60 bosons on Haldane's sphere at 2l = 18 with Coulomb repulsion

N = 60 bosons share the 19 orbitals of one Landau level on a sphere, a finite shell with l = 9. That is the value 2l = (1/3) N − 2 of the Read–Rezayi ν = 3 state. With n_m the number of pairs of angular momentum 2l − m (m even), and Haldane's pseudopotentials V_m as coefficients,
H = 0.9318 n₀ + 0.3592 n₂ + 0.2697 n₄ + 0.2295 n₆ + 0.2065 n₈ + 0.192 n₁₀ + 0.1824 n₁₂ + 0.1763 n₁₄ + 0.1727 n₁₆ + 0.1712 n₁₈.
These are the rounded values for 1/r (in units of e²/εℓ) in the n = 0 Landau level, with r the chord in magnetic lengths ℓ and radius √9. There is no neutralizing background. Bound the ground-state energy E.

Bounds are rounded outwards (lower ones down, upper ones up), and the certificate's constant down. Gaps come from the printed numbers.

The 10 numbers n_m ≥ 0 sum to 1770. Spread evenly over the pair states they give 675.23, the mean energy of all 2.1×10¹⁷ states. The occupations 6 0 0 0 19 0 0 0 0 0 0 22 0 0 0 0 0 13 0 of the L_z orbitals give E ≤ 591.60. An unrestricted condensate (0.2 s) gives E ≤ 596.90. Gaps to the best upper bound are given as shares of the 83.63 gained below that mean.

Minimizing ⟨H⟩ over mean n_m, under conditions that every state obeys, bounds E from below. The rank-k density multipole has the square G_k = 60 + 2 Σ R_k(m) n_m ≥ 0, where the 6j symbol in R_k(m) = 19(−1)^m{9 9 18−m; 9 9 k} makes it a polynomial in x = (18 − m)(19 − m)/180 − 1: R₁ = x, R₂ = (180 x² + x − 60)/119.
With G₁ alone, the minimum 433.81 has n₄ = 2060/3 and n₆ = 3250/3, where R₁ ≈ 0.167, −0.133 and G₁ = 0. Dually, with rounded multipliers, every V_m ≥ 0.2473 + 0.1340 R₁, and Σ R_k n_m ≥ −30, so E ≥ 1770·0.2473 − 30·0.1340 ≥ 433.70.
With G₁ and G₂ alone, the minimum 478.98 has n₂ ≈ 480.95, n₄ ≈ 868.48 and n₁₈ ≈ 420.57, where R₂ ≈ −0.105, −0.461, 1.000 and G₁ = G₂ = 0. Dually, again with rounded multipliers, every V_m ≥ 0.2749 + 0.1805 R₁ + 0.0767 R₂, so E ≥ 1770·0.2749 − 30·0.2572 ≥ 478.85.
With G₁, …, G₃ alone, the minimum 520.22 has n₀ ≈ 49.51, n₂ ≈ 857.94, n₈ ≈ 21.13 and n₁₀ ≈ 841.41, where R₃ ≈ 0.530, −0.440, 0.440, 0.371 and G₁ = G₂ = G₃ = 0.
With G₁, …, G₄ alone, the minimum 560.17 has n₀ ≈ 142.91, n₂ ≈ 626.12, n₆ ≈ 70.04, n₈ ≈ 755.41 and n₁₈ ≈ 175.53, where R₄ ≈ 0.346, −0.357, 0.332, −0.072, 1.000 and G₁ = G₂ = G₃ = G₄ = 0.
Each row gives the bound, and the multipole that its minimum violates most, both from unrounded n_m.
conditions | E ≥ | gap | worst multipole | time
G_k, k ≤ 1 | 433.81 | 189% | G₂ = −1609 | <1 ms
G_k, k ≤ 2 | 478.98 | 135% | G₃ = −1650 | <1 ms
G_k, k ≤ 3 | 520.22 | 85% | G₄ = −1212 | <1 ms
G_k, k ≤ 4 | 560.17 | 38% | G₅ = −774 | <1 ms
G_k, k ≤ 5 | 569.91 | 26% | G₆ = −20 | 1 ms
G_k, k ≤ 6 | 569.97 | 26% | all ≥ 0 | 2 ms
Onsager's choice, subtracting the potential's own multipole expansion, gives 561.08 (gap 36%).

A rounded certificate for the full linear program subtracts
0.155 G₁ + 0.126 G₂ + 0.087 G₃ + 0.047 G₄ + 0.017 G₅ + 0.003 G₆
from H, leaving the constant −26.100000 and pair energies ≥ 0.336387. So E ≥ 1770·0.336387 − 26.100000 ≥ 569.30. The best trial state's excess of 22.30 over that sits, by unrounded values, in G₂ (28%), G₁ (27%), G₃ (20%), G₄ (12%), G₅ (5%) and n₄ (4%), with the other 4% in smaller terms. The unrounded certificate, which isn't printed, proves the stronger 569.97.

In all, 569.97 ≤ E ≤ 591.60, with the lower bound from the unrounded certificate.

The mean n_m at each optimum, and the structure factor from all the unrounded n_m (uncertified):
m | x | spread evenly | linear program | best trial
0 | 0.90 | 344.68 | 168.32 | 206.97
2 | 0.51 | 307.42 | 531.01 | 460.66
4 | 0.17 | 270.16 | 0 | 114.41
6 | −0.13 | 232.89 | 502.71 | 358.08
8 | −0.39 | 195.63 | 181.17 | 254.93
10 | −0.60 | 158.37 | 0 | 38.07
12 | −0.77 | 121.11 | 244.76 | 153.20
14 | −0.89 | 83.84 | 128.42 | 173.72
16 | −0.97 | 46.58 | 0 | 9.97
18 | −1.00 | 9.32 | 13.61 | 0
G_k/60 for k = 1, …, 12, linear program: 0, 0, 0, 0, 0, 0, 13.97, 10.11, 0.71, 2.23, 0.14, 4.07.
Best trial: 0.65, 0.82, 0.85, 0.96, 1.08, 1.58, 11.74, 5.10, 3.66, 3.49, 1.46, 3.67.

Adding ⟨H⟩ ≤ 591.6 and extremizing each quantity proves that every ground state has 168.31 ≤ ⟨n₀⟩ ≤ 226.92, 221.67 ≤ ⟨n₂⟩ ≤ 560.74, ⟨G₇⟩ ≤ 920.24 and G₁ ≤ 139.4. As L(L + 1) = 90 G₁, its angular momentum is L ≤ 111, out of a possible 540.